Which operators carry a lower bound: one Si–H σ bond and one unpaired electron of the radical [CH]=C[SiH3] with its Si–H8 bond stretched to 2.80 Å

The radical C₂H₅Si (SMILES [CH]=C[SiH3], with its heavy atoms numbered from the left), with its Si–H8 bond stretched from 1.46 to 2.80 Å. We keep 3 electrons in 3 localized ROHF/cc-pVDZ orbitals of the doublet, and freeze the other 28. Filled in the mean field: 1 = σ(Si–H8). Half filled: 2 = sp(C1). Empty: 3 = σ*(Si–H8).

Let a_p and b_p remove an up and a down electron from orbital p, and E_pq = a_p†a_q + b_p†b_q. Then H = Σ h_pq E_pq + ½ Σ (pq|rs) (E_pq E_rs − δ_qr E_ps) is defined by these rounded integrals, with h_pq = h_qp and (pq|rs) = (qp|rs) = (rs|pq). Any others are set to zero. That can drop small repulsion integrals, apart from their mean field, which we add to h. With that and the rounding, this H is only a model of the active space. Energies are in millihartree.
h11 = −855, h22 = −681, h33 = −665, h12 = −4, h13 = 43, h23 = −25
(11|11) = 395, (11|22) = 130, (11|33) = 353, (22|22) = 552, (22|33) = 155, (33|33) = 360
(12|12) = 3, (13|13) = 120, (23|23) = 4
(11|12) = −14, (11|13) = −66, (11|23) = 19, (22|12) = 19, (22|13) = 23, (22|23) = −25, (33|12) = −8, (33|13) = −21, (33|23) = 14
(12|13) = 13, (12|23) = −2, (13|23) = −8

E₀ is the lowest energy of this finite-basis H for 3 electrons with total spin 1/2. ⟨H⟩ is linear in the moments γ_pq = ⟨E_pq⟩ and Γ(pq|rs) = ⟨E_pq E_rs⟩ − δ_qr γ_ps, the spin-free one- and two-electron reduced density matrices (RDMs). As H is real, we can take the state to be real, with γ_pq = γ_qp and Γ(pq|rs) = Γ(rs|pq) = Γ(qp|sr). Minimizing ⟨H⟩ over all values of the moments that meet a chosen set of necessary conditions is a semidefinite program, and gives a lower bound (the variational 2-RDM method, or bootstrap).

Our operators are the excitations E_pq, the triplet excitations M_pq = √6 b_p†a_q, the singlet pairs S_pq = b_q a_p + b_p a_q, the triplet pairs T_pq = √6 a_q a_p, the hole pairs S† and T†, and c_p = √2 a_p and c†. The square roots only clear fractions. Averaging a state over all directions of its spin leaves γ and Γ unchanged, so we always do so, for trial states too. Then γ and Γ determine the averages of our operators' products. Normal ordering gives
⟨M_pq†M_rs⟩ = 3δ_pr γ_qs − Γ(qp|rs) − 2Γ(qs|rp)
⟨S_pq†S_rs⟩ = Γ(pr|qs) + Γ(ps|qr)
⟨T_pq†T_rs⟩ = Γ(pr|qs) − Γ(ps|qr)
For holes, add 2δ_pq w_rs + 2δ_rs w_pq − δ_ps w_rq − δ_rq w_ps to each Γ(pq|rs), where w = δ − γ.

The N-representability conditions that we impose are:
- Sum rules, two for the number of electrons and one for the total spin: R = Σ γ_pp − 3, R_pq = Σ_r Γ(pq|rr) − 2γ_pq and V = Σ Γ(pq|qp) are zero.
- Box bounds: 0 ≤ γ_pp ≤ 2, 0 ≤ Γ(pp|qq) ≤ 4, and any other γ is within ±1 and Γ within ±2.
- ⟨A†A⟩ ≥ 0 for each single operator A above.
- The square O†O has ⟨O†O⟩ ≥ 0 for every real combination O of the operators in a chosen basis, so that their moment matrix ⟨A†B⟩ is positive semidefinite. It has a block for each type of operator, and the constant 1 counts as type E. Complete blocks give the P (S, T), Q (S†, T†) and G (E, M) conditions.

This H is small enough to diagonalize, so we do that first. To make a trial state, we take the main kets of the exact lowest state, and optimize and round their amplitudes. This trial state, which we don't normalize, gives an upper bound. In its kets, pq creates the singlet pair a_p†b_q† + a_q†b_p†, pp creates a_p†b_p†, and a lone p creates a_p†.
ψ = 50|11 2⟩ − 15|33 2⟩ + 2|13 2⟩ + 2|22 3⟩ − |33 1⟩
Its energy is U ≈ −1774.552, and its correlation energy, counted from its first ket, is 36. The orbitals hold 1.83, 1.00 and 0.17 electrons. By the gap we mean U minus the lower bound, and by a gain or loss a rise or fall of the lower bound. We also use E₀ to judge our progress and decide when to stop.

We start with all 43 operators in the basis. The bound is then −1774.688, and the gap is 0.136. Adding the T1 and T2 conditions as well, ⟨O†O + OO†⟩ ≥ 0 for every cubic O, would leave 0.105. The question is which of our operators the bound needs, if we let the gap grow to a limit of about 4.0. Choices are made before rounding, and ties or very near ties are broken arbitrarily. Gains, losses and computed bounds follow from the rounded gaps, so a very small gain or loss shows as zero. Moments, matrix entries, weights and other diagnostics are each rounded from unrounded values, so they can disagree in the last digits, or show as zero when small. Numbers are computed in floating point unless they are called proved. Proved bounds are rounded outwards, and the windows between them come from the printed numbers, as do percentages. By the minimizer we mean the optimal moments, taken near their analytic centre if they aren't unique.

Leaving aside the smallest blocks:
block | operators | gap without it | gap with no other block
E | 10 | 0.140 | 17.99
M | 9 | 0.652 | 138.9
S | 6 | 0.220 | 264.5
S† | 6 | 0.327 | 168.6
T | 3 | 0.136 | 1099
T† | 3 | 0.136 | 1064

The dual solution is a certificate: it writes ⟨H⟩ as the bound plus nonnegative terms, such as weighted squares. A term's slack is its value in ψ, so the slacks add up to the gap and show where the bound, or ψ, falls short. In a tight certificate, an operator's square can therefore have a large weight only if the operator nearly annihilates ψ. A certificate's split into squares isn't unique, so squares that we quote in different places can come from different splits.

These are some of the certificate's main squares:
weight | operator | slack
224 | E11 + 0.97 E33 − 0.35 E13 − 1.97 + … | 0.029
92 | S13 + 0.25 S33 − 0.23 S22 + 0.03 S11 + … | 0.006
33 | M13 − 0.3 M31 − 0.25 M11 − 0.12 M33 + … | 0.084
30 | S11† + 0.29 S33† + 0.1 S22† + 0.08 S23† + … | 0.008
3.6 | S33 + 0.29 S11 + 0.08 S23 − 0.05 S12 | 0.004
The sum E11 + E33 counts the electrons in σ(Si–H8) and σ*(Si–H8) together, and that number fluctuates much less than its parts: its variance is 0.0018 in ψ, against 0.31 for E11 alone.
To see why M13 and M31 go together, note that M13|33 2⟩ = −M31|11 2⟩. These kets have amplitudes −15 and 50 in ψ, so they cancel in M13 − 0.3 M31. Its square averages to 0.0055 in ψ, against 0.50 for M13 alone.
Note that S11†|33 2⟩ = S33†|11 2⟩. These kets have amplitudes −15 and 50 in ψ, so they cancel in S11† + 0.3 S33†. Its square averages to 0.0058 in ψ, against 0.33 for S11† alone.

Losses from leaving out sum rules instead: the R_pp → 0.023; the other R_pq → 0.000; the spin rules → 0.042; all but R → 0.195.

We first remove the whole of blocks E, T, T†, c and c†, which leaves a gap of 0.140. We then try removing each operator in turn, and drop M23 and M33, which add little. That leaves a gap of 0.145. From here we remove one operator at a time. Removing an operator is like adding an infinite ε to its diagonal entry in the moment matrix. As ε grows, the bound falls at the rate Z, the operator's diagonal entry in the certificate's Gram matrix. But Z shrinks as other operators take over, at first over the range r = −Z/(dZ/dε). So Zr is a rough guide to the loss. It is usually too low, and far too low if the others can't take over fully. One extra solve gives Z and r for every operator, from the interior-point solver's Hessian on the central path at a barrier weight of gap/200. The first time, we try every removal by solving again. After that we try the four with the least Zr, five at random, and those that lost least when last tried. We take the one that loses least, and the tables show it with a random sample of the others that we tried.

With 19 operators left, the gap is 0.145. We try 19 removals, and show 7.
operator | Z | r | Zr | loss
M11 | 2.8 | 0.0030 | 0.008 | 0.015
M13 | 33 | 0.015 | 0.50 | 0.461
S11 | 1.7 | 0.89 | 1.5 | 7.69
S12 | 0.079 | 0.68 | 0.054 | 0.105
S22 | 61 | 0.019 | 1.2 | 6.30
S11† | 41 | 0.012 | 0.49 | 44.3
S13† | 92 | 0.0025 | 0.23 | 34.8
We remove M11, which flips the spin in σ(Si–H8). That makes M13 matter more: its loss rises from 0.461 to 0.624.

With 18 operators left, the gap is 0.160. We try 7 removals.
operator | Z | r | Zr | loss
M12 | 0.037 | 0.21 | 0.008 | 0.016
M21 | 0.062 | 2.4 | 0.15 | 0.197
M32 | 0.030 | 3.7 | 0.11 | 0.126
S11 | 1.7 | 0.54 | 0.92 | 10.04
S12 | 0.074 | 0.68 | 0.050 | 0.098
S13 | 85 | 0.0028 | 0.24 | 82.7
S11† | 36 | 0.10 | 3.6 | 110.5
We remove M12, which moves an electron from sp(C1) to σ(Si–H8) and flips its spin.

With 17 operators left, the gap is 0.176. We try 8 removals, and show 6.
operator | Z | r | Zr | loss
M22 | 0.019 | 25 | 0.48 | 0.562
M32 | 0.026 | 3.4 | 0.088 | 0.111
S12 | 0.084 | 0.68 | 0.057 | 0.108
S13 | 95 | 0.0029 | 0.28 | 82.7
S22 | 70 | 0.033 | 2.3 | 18.40
S13† | 67 | 0.0021 | 0.14 | 188.3
We remove S12, which takes a singlet pair from σ(Si–H8) and sp(C1). That makes M13 matter more: its loss rises from 0.608 to 3.43.
The new minimizer has Γ(33|33) = 0.157 (0.165 in ψ) and Γ(23|33) = 0.003 (0.012 in ψ; coefficient 28 in ⟨H⟩, counting every term with this moment). For A = S33, B = S11, C = S23 and D = S12,
⟨A†A⟩ = 2Γ(33|33) = 0.3140
⟨A†B⟩ = 2Γ(13|13) = −1.066, ⟨B†B⟩ = 2Γ(11|11) = 3.663
⟨A†C⟩ = 2Γ(23|33) = 0.006, ⟨B†C⟩ = 2Γ(12|13) = −0.084, ⟨C†C⟩ = Γ(22|33) + Γ(23|32) = 0.099
⟨A†D⟩ = 2Γ(13|23) = 0.074, ⟨B†D⟩ = 2Γ(11|12) = 0.01, ⟨C†D⟩ = Γ(12|23) + Γ(13|22) = 0.08, ⟨D†D⟩ = Γ(11|22) + Γ(12|21) = 0.90
So O = A + 0.3B + 0.3C − 0.1D has ⟨O†O⟩ = −0.010, against 0.010 in ψ.

With 16 operators left, the gap is 0.284. We try 9 removals, and show 8.
operator | Z | r | Zr | loss
M13 | 38 | 0.40 | 15 | 3.43
M21 | 0.073 | 3.3 | 0.24 | 0.340
M22 | 0.023 | 82 | 1.9 | 0.861
M31 | 3.2 | 2.8 | 9.0 | 3.43
M32 | 0.075 | 48 | 3.6 | 3.28
S11 | 1.7 | 1.7 | 2.9 | 10.01
S13 | 67 | 0.0042 | 0.28 | 98.0
S13† | 95 | 0.0060 | 0.57 | 249.4
We remove M21, which moves an electron from σ(Si–H8) to sp(C1) and flips its spin.
The new minimizer has γ33 = 0.162 (0.169 in ψ) and Γ(12|13) = −0.065 (−0.037 in ψ; coefficient 26 in ⟨H⟩). For A = M13, B = M31, C = M21 and D = M32,
⟨A†A⟩ = 3γ33 − 2Γ(11|33) − Γ(13|31) = 0.4761
⟨A†B⟩ = −3Γ(13|13) = 1.596, ⟨B†B⟩ = 3γ11 − 2Γ(11|33) − Γ(13|31) = 5.501
⟨A†C⟩ = −3Γ(12|13) = 0.196, ⟨B†C⟩ = −2Γ(11|23) − Γ(12|31) = 0.02, ⟨C†C⟩ = 3γ11 − 2Γ(11|22) − Γ(12|21) = 2.79
⟨A†D⟩ = −3Γ(13|23) = −0.150, ⟨B†D⟩ = 3γ12 − 2Γ(12|33) − Γ(13|32) = 0.06, ⟨C†D⟩ = −3Γ(12|32) = 0.00, ⟨D†D⟩ = 3γ22 − 2Γ(22|33) − Γ(23|32) = 2.73
So O = A − 0.3B − 0.07C + 0.06D has ⟨O†O⟩ = −0.010, against 0.0069 in ψ.

With 15 operators left, the gap is 0.624. We try 8 removals, and show 6.
operator | Z | r | Zr | loss
M22 | 0.028 | 22 | 0.62 | 0.703
M31 | 2.2 | 0.52 | 1.1 | 3.09
M32 | 0.10 | 11 | 1.1 | 3.05
S33 | 19 | 0.021 | 0.40 | 36.7
S12† | 3.5 | 2.0 | 7.0 | 186.5
S13† | 106 | 0.0069 | 0.73 | 249.7
We remove M22, which flips the spin in sp(C1).
The new minimizer has Γ(12|23) = 0.35 (−0.03 in ψ; coefficient −4 in ⟨H⟩), γ11 = 1.84, γ22 = 1, γ33 = 0.163, Γ(11|33) = 0.004, Γ(13|13) = −0.535, Γ(13|22) = 0.05, Γ(13|31) = 0.004 and Γ(22|22) = 0.00. For O = M13 − 0.3 M31 + 0.2 M22,
⟨O†O⟩ = [3γ33 − 2Γ(11|33) − Γ(13|31)] + 0.09[3γ11 − 2Γ(11|33) − Γ(13|31)] + 0.04[3γ22 − 3Γ(22|22)] + 1.8Γ(13|13) − 0.28[2Γ(12|23) + Γ(13|22)] = 0.477 + 0.496 + 0.120 − 0.963 − 0.210 = −0.080, against 0.13 in ψ.

With 14 operators left, the gap is 1.327. We try 9 removals, and show 6.
operator | Z | r | Zr | loss
M13 | 27 | 0.040 | 1.1 | 2.38
M31 | 2.4 | 0.43 | 1.0 | 2.38
M32 | 0.10 | 8.9 | 0.89 | 2.38
S22 | 45 | 0.019 | 0.86 | 53.3
S33 | 20 | 0.046 | 0.92 | 42.5
S11† | 43 | 0.093 | 4.0 | 214.8
We remove M13, which moves an electron from σ*(Si–H8) to σ(Si–H8) and flips its spin. That makes S33† matter more: its loss rises from 17.02 to 52.9.
The new minimizer has Γ(13|23) = 0.37 (0.02 in ψ; coefficient −16 in ⟨H⟩). For A = M13, B = M31 and C = M32,
⟨A†A⟩ = 3γ33 − 2Γ(11|33) − Γ(13|31) = 0.48
⟨A†B⟩ = −3Γ(13|13) = 1.61, ⟨B†B⟩ = 3γ11 − 2Γ(11|33) − Γ(13|31) = 5.48
⟨A†C⟩ = −3Γ(13|23) = −1.11, ⟨B†C⟩ = 3γ12 − 2Γ(12|33) − Γ(13|32) = −0.05, ⟨C†C⟩ = 3γ22 − 2Γ(22|33) − Γ(23|32) = 2.83
So O = A − 0.3B + 0.3C has ⟨O†O⟩ = −0.40, against 0.22 in ψ.

Next we remove these, with the gap after each: M31 → 3.71; M32 → 3.71.

Every removal that we try now would take the gap past our limit, so we stop. A check of all the removals shows that the cheapest, of S23†, would raise it to 17.62. We end with these 11 operators, for which the bound is −1778.26 and the gap is 3.71:
Complete blocks: S†
Block S: all but S12

Losses don't add. Two operators that can stand in for each other lose more together than the sum, and two that need each other lose less. We try a random 40 of the 44 pairs that share an orbital or a block. These are the three that lose most relative to the sum, the two that lose least, and three more at random:
A | B | without A | without B | without both
S11 | S11† | 18.61 | 234.6 | 681
S13 | S33 | 105.9 | 49.4 | 115.8
S22 | S23 | 51.1 | 67.7 | 71.9
S23 | S23† | 67.7 | 13.91 | 251.3
S33 | S13† | 49.4 | 246.9 | 270.6
S33 | S33† | 49.4 | 52.9 | 457
S11† | S13† | 234.6 | 246.9 | 331
S23† | S33† | 13.91 | 52.9 | 66.4

For comparison, a greedy search upwards from an empty basis picks these, with the gap after each: S11† and S33† → 913; S13† → 645; S12† → 474; S22† → 347; S23† → 168.6; S13 and S33 → 92.8; S22 and S23 → 22.32; S11 → 3.71.

For a proof in whole numbers, we take the conditions that we chose, and leave out operators or split blocks wherever that loses little. We then search for whole numbers near their sum-of-squares certificate for 4⟨H⟩, by lattice reduction and simulated annealing, having found nothing good enough for 2⟨H⟩. Each Gram matrix Z below is given by its lower triangle. It is positive semidefinite, since in Gaussian elimination every pivot is positive, and so Σ Z_AB ⟨A†B⟩ ≥ 0.

S13: 287
S22: 85 187
S33: −58 20 159
S23: −28 −55 9 57
S11: −34 3 52 6 18
Pivots: 287, 162, 139, 39, 0.004

S13†: 347
S11†: −148 245
S22†: −89 0 211
S12†: 52 −28 38 56
S33†: −34 68 −16 −16 21
S23†: −4 20 −7 −8 7 3
Pivots: 347, 182, 180, 34, 0.05, 0.08

Single squares, with |O|² = O†O: 110|T13|²
Sum rules: −1465 R + 286 R11 + 200 R13 + 178 R22 + 48 R23 + 382 R33 − 22 V
Subtract the averages of all these from 4⟨H⟩. For example, these coefficients of 4⟨H⟩ split as follows:
γ13: 344 = 744 (S†) − 400 (sum rules)
γ23: −200 = −104 (S†) − 96 (sum rules)
Γ(11|13): −528 = −136 (S) − 592 (S†) + 200 (sum rules)
Γ(12|13): 104 = 24 (S) + 80 (S†)
Γ(12|21): 12 = 56 (S†) − 44 (sum rules)
Γ(13|13): 480 = 208 (S) + 272 (S†)
Γ(13|22): 184 = −16 (S†) + 200 (sum rules)
Γ(13|33): −168 = −232 (S) − 136 (S†) + 200 (sum rules)
The remainder is −7115 + 3γ33 + 152Γ(22|22), which by the box bounds is at least −7115.
So E₀ ≥ −7115/4. The computed bound was −1778.26, so this shorter proof gives up 0.49.

With the trial state, we have proved −1778.75 ≤ E₀ ≤ −1774.55, a window of 4.20, or 12% of ψ's correlation energy. Our earlier diagonalization gave E₀ ≈ −1774.66, so the lower bound is off by 4.09 and the upper by 0.11.